Binary alloy on the hcp lattice, with V₁, V₁′, V₄ and Y

The infinite hcp lattice consists of the integer points (x, y, z) with x − y ≡ 0 mod 3 for even z and x − y ≡ 1 mod 3 for odd z, with metric R² = x² + xy + y² + 2z². Each site has an occupation n = 0 or 1, and H = Σ V nᵢnⱼ + Σ Y nᵢnⱼnₖnₗ, counting each pair once, with couplings labelled by symmetry class. A solute atom has n = 1, and a host atom n = 0. Y acts on every image of the regular tetrahedron (2,−1,0), (0,0,0), (1,1,0), (1,0,1) (2 per site).

class | R² | example | pairs per site
1 | 3 | (0,0,0) to (1,1,0), Δz = 0 | 3
1′ | 3 | (0,0,0) to (1,0,1), Δz = ±1 | 3
4 | 9 | (0,0,0) to (2,1,1), Δz = ±1 | 6

Bound the least energy per site E₀ at each concentration θ from 0 to 1/2, for (V₁, V₁′, V₄, Y) = (4, 1, 1, −1) and (3, 3, −2, −1).

With spatial averages θ = ⟨n⟩, P = ⟨nᵢnⱼ⟩ and U = ⟨nᵢnⱼnₖnₗ⟩, the energy per site is E = 3V₁P₁ + 3V₁′P₁′ + 6V₄P₄ + 2YU. An inequality that holds in every state of a small cluster can be averaged over all the cluster's symmetry images. That makes it a linear constraint on these moments in any configuration, periodic or not. Below, a, b, c, … are the values on a cluster's sites, in order, and brackets give the classes of their pairs. Coexisting domains of two structures attain the chord between their points (θ, E). Kanamori's method proves a chord to be E₀ by writing E minus the chord as a sum of nonnegative terms.

For (4, 1, 1, −1), E = 12P₁ + 3P₁′ + 6P₄ − 2U. A search of periodic cells suggests these structures, with moments (θ, P₁, P₁′, P₄, U):
I: the pure host; (0, 0, 0, 0, 0); E = 0
II: solute atoms only at (0,0,0), (0,2,1), with periods (0,0,2), (2,2,0), (−2,4,0) (8-site cell, D0₁₉ order); (1/4, 0, 0, 0, 0); E = 0
III: solute atoms only where y ≡ 0 mod 3 (6-site cell, space group Cmcm); (1/3, 0, 1/9, 1/9, 0); E = 1
IV: solute atoms only where x + y ≡ 0 mod 2 (4-site cell, B19 order); (1/2, 1/6, 1/6, 1/6, 0); E = 7/2

On the regular tetrahedron a (2,−1,0), b (0,0,0), c (1,1,0), d (1,0,1) [ab, ac, bc in class 1; abcd in U], ⟨3abc(1−d) + ab(1−c) + ac(1−b) + bc(1−a)⟩ = 3P₁ − 3U, so L₁ = P₁ − U ≥ 0.
Chord I–II is exact, as E = 2L₁ + 10P₁ + 3P₁′ + 6P₄ ≥ 0.
On the tetrahedron a (0,0,0), b (1,1,0), c (−1,2,0), d (0,−1,1) [ab, ac, bc in class 1; ad in 1′; bd, cd in 4], the integer N = a+b+c+d has ⟨N⟩ = 4θ and ⟨N²⟩ = 4θ + 6P₁ + 2P₁′ + 4P₄, so (N−1)(N−2) ≥ 0 gives L₂ = 1 − 4θ + 3P₁ + P₁′ + 2P₄ ≥ 0.
Chord II–III is exact, as E − (12θ − 3) = 2L₁ + 3L₂ + P₁ ≥ 0.
On a (2,−1,0), b (0,0,0), c (−2,1,0), d (1,1,0), e (−1,2,0), f (0,3,0), g (1,0,1), k (−1,1,1), l (0,2,1), add these lines, whose means follow the arrows:
  −2(a + b + c + d + e + f) − 3(g + k + l) → −21θ
  2(bd + be + de + gk + gl + kl) + ab + ad + bc + ce + df + ef → 18P₁
  ag + ck + fl → 3P₁′
  ak + al + cg + cl + fg + fk → 6P₄
  −2(abdg + bcek + defl) → −6U
Over 2⁹ states the least sum is −6, so L₃ = 2 − 7θ + 6P₁ + P₁′ + 2P₄ − 2U ≥ 0.
Chord III–IV is exact, as E − (15θ − 4) = 2L₂ + L₃ ≥ 0.

The formation energies E − 19θ are −19/4 (II), −16/3 (III) and −6 (IV). A linear program at fixed θ also bounds E₀, starting from the range that the one-site moment leaves each term alone (Fréchet's inequalities). The table gives its bound at the θ of II, III and IV as larger clusters are admitted, and the worst gap there, relative to the 13/8 by which IV beats a random arrangement with the same θ, which has E = 41/8.

θ | 1/4 | 1/3 | 1/2 | gap
each term alone (Fréchet) | −1/2 | −2/3 | −1 | 277%
plus L on ≤ 4 sites | 0 | 1 | 3 | 31%
plus L on ≤ 9 sites | 0 | 1 | 7/2 | 0

For (3, 3, −2, −1), E = 9P₁ + 9P₁′ − 12P₄ − 2U. The candidates are:
I: θ = 0, E = 0
V: solute atoms only where 4x − y ≡ 0, 7 mod 18 (12-site cell, space group P2₁/m); (1/6, 0, 0, 1/12, 0); E = −1
VI: solute atoms only where x − y ≡ 0, 4 mod 9 (6-site cell, space group Cmcm); (1/3, 1/9, 0, 2/9, 0); E = −5/3
VII: solute atoms only where 2x − 4y + 7z ≡ 0, 1, 3, 7, 8, 10, 13 mod 14 (14-site cell, space group P-6); (1/2, 3/14, 1/7, 5/14, 0); E = −15/14

On (0,0,0), (−1,2,0), (2,1,1) [ab in 1; ac, bc in 4], (a+b−c)(a+b−c−1) ≥ 0 gives L₄ = θ + P₁ − 2P₄ ≥ 0.
Chord I–V is exact, as E + 6θ = 2L₁ + 6L₄ + P₁ + 9P₁′ ≥ 0.
On the regular tetrahedron a (2,−1,0), b (0,0,0), c (1,1,0), d (1,0,1), add:
  ad + bd + cd → 3P₁′
  −3abcd → −3U
Over 2⁴ states the least sum is 0, so L₅ = P₁′ − U ≥ 0.
On a (0,0,0), b (1,1,0), c (−1,2,0), d (0,3,0), e (1,0,1), f (−1,1,1), g (2,1,1), k (0,2,1), add:
  6(d + g) − 2(a + b + c + e + f + k) → 0
  8(ac + ef) + 3(cd + eg) + 2(ab + bc + ek + fk) → 30P₁
  8af + 5(ae + cf) + 2(be + bk + ck) → 24P₁′
  −6(ag + cg + de + df) → −24P₄
  2(ak + bf + ce) − 6dg → 0, in a further class 2, with R² = 6
  −3(bcdk + begk) → −6U
Over 2⁸ states the least sum is −2, so L₆ = 1 + 15P₁ + 12P₁′ − 12P₄ − 3U ≥ 0.
Chord V–VI is exact, as E − (−4θ − 1/3) = 4L₄ + L₅ + (1/3)L₆ + 4P₁′ ≥ 0.
On the sites of L₆, add:
  4g + 2d − 2(b + k) − 3(e + f) − 4(a + c) → −12θ
  4(ac + ef) + 2cd + eg − (bd + ek + fk) − 2gk → 6P₁
  4(af + dk) + 3(ae + ck) + 2(be + bg + cf) + bk → 21P₁′
  −3(ag + cg + de + df) → −12P₄
  ak + bf + ce − 3dg → 0, in class 2
  −begk − 3bcdk → −4U
Over 2⁸ states the least sum is −6, so L₇ = 6 − 12θ + 6P₁ + 21P₁′ − 12P₄ − 4U ≥ 0.
On a cluster of 10 sites, optimized weights (not listed), checked on all 2¹⁰ states, give L₈ = 80 − 204θ + 164P₁ + 248P₁′ − 136P₄ − 137U ≥ 0.
Chord VI–VII is exact, as E − ((25/7)θ − 20/7) = (197/56)L₄ + (5/84)L₇ + (1/32)L₈ + (1693/672)U ≥ 0.
The formation energies E − 4θ are −5/3 (V), −3 (VI) and −43/14 (VII). At θ = 1/2 the linear program's bound, with Fréchet's inequalities always kept, drops from −15/14 to −717/292 without L₄, −75/62 without L₇ and −66/49 without L₈. No other single L matters there.

The searches whose results were kept took 1 s.